Barta's bound for the XXZ model on a polyhedron of 24 triangles and 4 quadrilaterals

For 18 spins 1/2, H = Σ (−SᵢˣSⱼˣ − SᵢʸSⱼʸ + 2 SᵢᶻSⱼᶻ) over 44 bonds: the path 1–2–…–18, 1–4, 1–5, 2–5, 2–7, 2–17, 2–18, 3–18, 4–9, 4–15, 4–18, 5–7, 5–9, 6–8, 6–9, 7–12, 8–10, 8–11, 8–12, 10–13, 10–14, 10–15, 12–14, 12–17, 14–16, 14–17, 15–18, 16–18. Bound the lowest energy E with total Sᶻ = 0, and the step from E to the lowest energy with Sᶻ = 1.

Bounds are rounded outwards (lower ones down, upper ones up) unless marked “about”, and the stars' minima are rounded down. Errors and the step's range come from the printed bounds.

Every exchange element is −1/2, though the graph has odd loops, so E ≥ min Hψ/ψ for any ψ > 0 on the 48,620 configurations with 9 spins down. If a counts antiparallel bonds, ψ = 1 has Hψ/ψ = 22 − 1.5a. As a is at most 32 and averages 44×2×9×9/(18×17) = 396/17, −26 ≤ E ≤ −12.941.

Take ψ = tᵃ with t = 1.28. Exchanging an antiparallel bond's spins adds −½t^(the change in a) to the diagonal energy. The worst configuration at 11 of the 22 values of a:
a | configurations | down spins of the worst | Hψ/ψ
32 | 12 | {1,3,6,7,9,11,13,15,17} | −10 − ½(2 + 2t⁻¹ + 24t⁻³ + 4t⁻⁵) ≥ −18.086
30 | 180 | {2,3,5,8,9,12,13,15,16} | −8 − ½(14t⁻¹ + 8t⁻² + 8t⁻³) ≥ −17.818
28 | 1852 | {1,2,3,6,8,10,12,14,16} | −6 − ½(2t³ + 4t + 4 + 8t⁻¹ + 10t⁻³) ≥ −18.167
26 | 5116 | {1,3,4,6,7,10,12,14,15} | −4 − ½(3t³ + 2t² + 6t + 1 + 8t⁻¹ + 4t⁻² + 2t⁻³) ≥ −17.947
24 | 6648 | {1,2,3,7,8,10,12,14,15} | −2 − ½(4t³ + 4t² + 10t + 6t⁻¹) ≥ −18.215
22 | 5444 | {1,4,5,7,9,10,12,14,15} | −½(t⁶ + 2t⁵ + t⁴ + 3t³ + 2t² + 5t + 1 + 5t⁻¹ + t⁻² + t⁻³) ≥ −17.959
20 | 3260 | {1,4,5,9,10,11,12,14,15} | 2 − ½(t⁶ + 3t⁵ + t⁴ + 4t³ + 3t² + 5t + t⁻¹ + t⁻² + t⁻³) ≥ −17.482
18 | 1252 | {3,4,5,6,9,10,13,14,15} | 4 − ½(4t⁵ + 4t⁴ + 6t³ + 2t² + 2t) ≥ −17.451
16 | 436 | {1,4,5,6,9,10,13,14,15} | 6 − ½(2t⁶ + 8t⁵ + 2t⁴ + 2t³ + 2t²) ≥ −18.562
14 | 144 | {1,4,5,6,8,9,10,11,15} | 8 − ½(4t⁶ + 4t⁵ + 6t³) ≥ −13.960
12 | 28 | {6,7,8,10…15} | 10 − ½(2t⁷ + 6t⁵ + 2t⁴ + 2t) ≥ −9.902
The other values of a give at least −18.037, so E ≥ −18.562.

For comparison, a star of d bonds with Sᶻ = m has its lowest level at −Δ/4 − ½√((d+1)²/4 + (Δ² − 1)m²) if |m| ≤ (d − 1)/2, where Δ = 2 is the zz coupling. Its polarized states, at Δd/4, lie higher. H is half the sum of the stars of 3, 4, 5 and 6 bonds around every site, with the minima −0.5 − ½√(2² + 3×1²), −0.5 − ½√(2.5² + 3×1.5²), −0.5 − ½√(3² + 3×2²) and −0.5 − ½√(3.5² + 3×2.5²), so E ≥ ½(−4×1.823 − 2×2.303 − 4×2.792 − 8×3.284) = −24.669.

The eigenvector certifies −16.40312 ≤ E ≤ −16.40311. Barta's and Rayleigh's bounds, each optimized, with parameters counted after symmetry and errors relative to that upper end:
  tᵃ (1 parameter, 0.2 s): −18.172 (11%) and −16.223 (1.1%)
  a factor per bond (7 parameters, 0.3 s): −17.678 (7.8%) and −16.290 (0.69%)
  + pairs at distance 2 (22 parameters, 0.5 s): −17.359 (5.8%) and −16.370 (0.20%)
  + all pairs (29 parameters, 0.6 s): −17.293 (5.4%) and −16.378 (0.15%)
Rayleigh's best t is about 1.367, and at its unrounded value Barta's bound is about −27.6.

With 8 spins down, such functions give [−17.096, −16.116]. So by them alone the step lies between −17.096 + 16.378 = −0.718 and −16.116 + 17.293 = 1.177, which doesn't even show its sign. That sector's eigenvector certifies [−16.15735, −16.15734], and the two eigenvectors narrow the difference to [0.24576, 0.24578].